Anticommuting sets for a compass model on an infinite decorated chain of four sites per cell

Each site has a spin ½ with Pauli matrices X, Y, Z, and a string is a product of these. H is the sum of h over all shifts of the site numbers by multiples of 4. Enclose the ground-state energy per cell, e₀, for
  (a) h = −Y₁Y₃ − Z₁Z₄ − X₁X₅ − X₂X₃ − Z₃Z₆ − Y₄Y₆
  (b) h = −3Z₁Z₃ − X₁X₄ − 3Y₁Y₅ − 3Y₂Y₃ − 2X₃X₆ − Z₄Z₆
  (c) h = X₁X₃ + 4Z₁Z₄ + 4X₁X₅ + Z₂Z₃ + 4Y₃Y₆ + 4X₄X₆

Bounds are rounded outwards (lower ones down, upper ones up). Percentages come from the rounded numbers as printed.

(a) Giving each term its own lowest eigenvalue, e₀ ≥ −6. After averaging the state over shifts, a string and its shifts have the same mean. These terms anticommute:
  Y₁Y₃ with Z₁Z₄, X₁X₅, X₂X₃, Z₃Z₆
  Z₁Z₄ with X₁X₅, Y₄Y₆
  X₁X₅ with Y₅Y₇, Z₅Z₈
  X₂X₃ with Z₃Z₆
  Z₃Z₆ with Y₄Y₆, X₆X₇
  Y₄Y₆ with X₆X₇
A sum Σ aP of mutually anticommuting strings squares to Σ a², so it is at least −√(Σ a²). Splitting the terms into such groups,
  −Y₁Y₃ − Z₁Z₄ − X₁X₅ ≥ −√(1 + 1 + 1) = −√3
  −Z₃Z₆ − Y₄Y₆ − X₆X₇ ≥ −√(1 + 1 + 1) = −√3
and e₀ ≥ −2√3 ≥ −3.4642.

For an upper bound, take these blocks side by side (unnormalized, with Z = 1 on ↑), repeated every four sites:
  3|↑⟩ − 2|↓⟩ on site 1, with ⟨X₁⟩ = −12/13, ⟨Y₁⟩ = 0, ⟨Z₁⟩ = 5/13
  4|↑↑↑⟩ + 2|↑↑↓⟩ + |↑↓↑⟩ − |↑↓↓⟩ + 2|↓↑↑⟩ + 4|↓↑↓⟩ + |↓↓↑⟩ − |↓↓↓⟩ on sites 3, 4 and 6, with ⟨X₃⟩ = ⟨Z₄⟩ = 9/11, ⟨Y₃⟩ = 0, ⟨X₆⟩ = 7/11, ⟨Z₃Z₆⟩ = ⟨Y₄Y₆⟩ = 6/11
A term's mean is the product of its parts' means in the blocks. This gives ⟨h⟩ = −(5/13)·(9/11) − (−12/13)·(−12/13) − (7/11)·(9/11) − 6/11 − 6/11 ≤ −2.7783.

Hence −3.4642 ≤ e₀ ≤ −2.7783, a gap of 25% of the trial energy's depth below the spectrum's mean (at 0). A ring of 12 sites gives −3.271 (uncertified).

(b) Term by term, e₀ ≥ −13. These terms anticommute:
  Z₁Z₃ with X₁X₄, Y₁Y₅, Y₂Y₃, X₃X₆
  X₁X₄ with Y₁Y₅, Z₄Z₆
  Y₁Y₅ with Z₅Z₇, X₅X₈
  Y₂Y₃ with X₃X₆
  X₃X₆ with Z₄Z₆, Y₆Y₇
  Z₄Z₆ with Y₆Y₇
Grouping the terms,
  −3Z₁Z₃ − X₁X₄ − 3Y₁Y₅ ≥ −√(9 + 1 + 9) = −√19
  −2X₃X₆ − Z₄Z₆ − 3Y₆Y₇ ≥ −√(4 + 1 + 9) = −√14
and e₀ ≥ −√14 − √19 ≥ −8.1006.

Putting a = ⟨P⟩ gives Σ⟨P⟩² ≤ 1 on any such set. These inequalities can be added with weights, even where the sets overlap. The weighted sets
  6 × {Z₁Z₃, X₁X₄, Y₁Y₅}
  4 × {Z₁Z₃, Y₂Y₃, X₃X₆}
  3 × {X₃X₆, Z₄Z₆, Y₆Y₇}
add up to 10⟨Z₁Z₃⟩² + 6⟨X₁X₄⟩² + 6⟨Y₁Y₅⟩² + 7⟨Y₂Y₃⟩² + 7⟨X₃X₆⟩² + 3⟨Z₄Z₆⟩² ≤ 13. By Cauchy–Schwarz, with each squared coupling divided by its coefficient in that sum,
  ⟨h⟩² ≤ 13·(9/10 + 1/6 + 9/6 + 9/7 + 4/7 + 1/3) = 4329/70,
so e₀ ≥ −7.8641.

For an upper bound, take these blocks side by side, repeated every four sites:
  6|↑↑↑⟩ + 5i|↑↑↓⟩ + 5i|↑↓↑⟩ − 2|↑↓↓⟩ − 4i|↓↑↑⟩ + 4|↓↑↓⟩ + 7|↓↓↑⟩ + 3i|↓↓↓⟩ on sites 1, 3 and 6, with ⟨X₁⟩ = 0, ⟨Y₁⟩ = −17/18, ⟨Y₃⟩ = 8/9, ⟨Y₆⟩ = 77/90, ⟨Z₆⟩ = 2/5, ⟨Z₁Z₃⟩ = ⟨X₃X₆⟩ = 29/90
  |↑⟩ on site 4, with ⟨X₄⟩ = 0, ⟨Z₄⟩ = 1
This gives ⟨h⟩ = −3·(29/90) − 3·(−17/18)·(−17/18) − 3·(77/90)·(8/9) − 2·(29/90) − 2/5 = −3763/540 ≤ −6.9685.

Hence −7.8641 ≤ e₀ ≤ −6.9685, a gap of 13% of the trial energy's depth below the spectrum's mean (at 0). A ring of 12 sites gives −7.243.

(c) Term by term, e₀ ≥ −18. These terms anticommute:
  X₁X₃ with Z₁Z₄, Z₂Z₃, Y₃Y₆
  Z₁Z₄ with X₁X₅, X₄X₆
  X₁X₅ with Z₅Z₈
  Z₂Z₃ with Y₃Y₆
  Y₃Y₆ with X₄X₆, Z₆Z₇
  X₄X₆ with Z₆Z₇
Grouping the terms,
  4Z₁Z₄ + 4X₁X₅ ≥ −√(16 + 16) = −4√2
  4X₄X₆ + 4Y₃Y₆ + Z₆Z₇ ≥ −√(16 + 16 + 1) = −√33
  X₁X₃ ≥ −1
and e₀ ≥ −1 − 4√2 − √33 ≥ −12.4015.

The weighted sets
  1 × {X₁X₃, Z₁Z₄}
  8 × {Z₁Z₄, X₁X₅}
  1 × {X₁X₃, Z₂Z₃, Y₃Y₆}
  8 × {Y₃Y₆, X₄X₆, Z₆Z₇}
add up to 2⟨X₁X₃⟩² + 9⟨Z₁Z₄⟩² + 8⟨X₁X₅⟩² + 9⟨Z₂Z₃⟩² + 9⟨Y₃Y₆⟩² + 8⟨X₄X₆⟩² ≤ 18. By Cauchy–Schwarz,
  ⟨h⟩² ≤ 18·(1/2 + 16/9 + 16/8 + 1/9 + 16/9 + 16/8) = 147,
so e₀ ≥ −7√3 ≥ −12.1244.

For an upper bound, start from the uniform mixture with X₁X₃ = X₁X₅ = X₄X₆ = −1, repeated every four sites. With c = cos θ and s = sin θ, U = exp(iθG/2) has U†PU = cP + i·sPG if P anticommutes with G. Apply U, with all its repeats, in turn for
  G = Y₃X₄Z₆, c₁ = 4/5, s₁ = −3/5
  G = Y₁X₃Z₄, c₂ = 40/41, s₂ = 9/41
Only products of the fixed strings have nonzero means in the starting state, so ⟨X₁X₃⟩ = ⟨X₄X₆⟩ = −c₁c₂ = −32/41, ⟨Z₁Z₄⟩ = −c₁s₂ = −36/205, ⟨X₁X₅⟩ = −c₂² = −1600/1681, ⟨Z₂Z₃⟩ = 0, ⟨Y₃Y₆⟩ = s₁c₂ = −24/41. This gives ⟨h⟩ = −32/41 + 4·(−36/205) + 4·(−1600/1681) + 4·(−24/41) + 4·(−32/41) ≤ −10.7535.

Hence −12.1244 ≤ e₀ ≤ −10.7535, a gap of 13% of the trial energy's depth below the spectrum's mean (at 0). A ring of 12 sites, which the trial state does not fit, gives −10.219.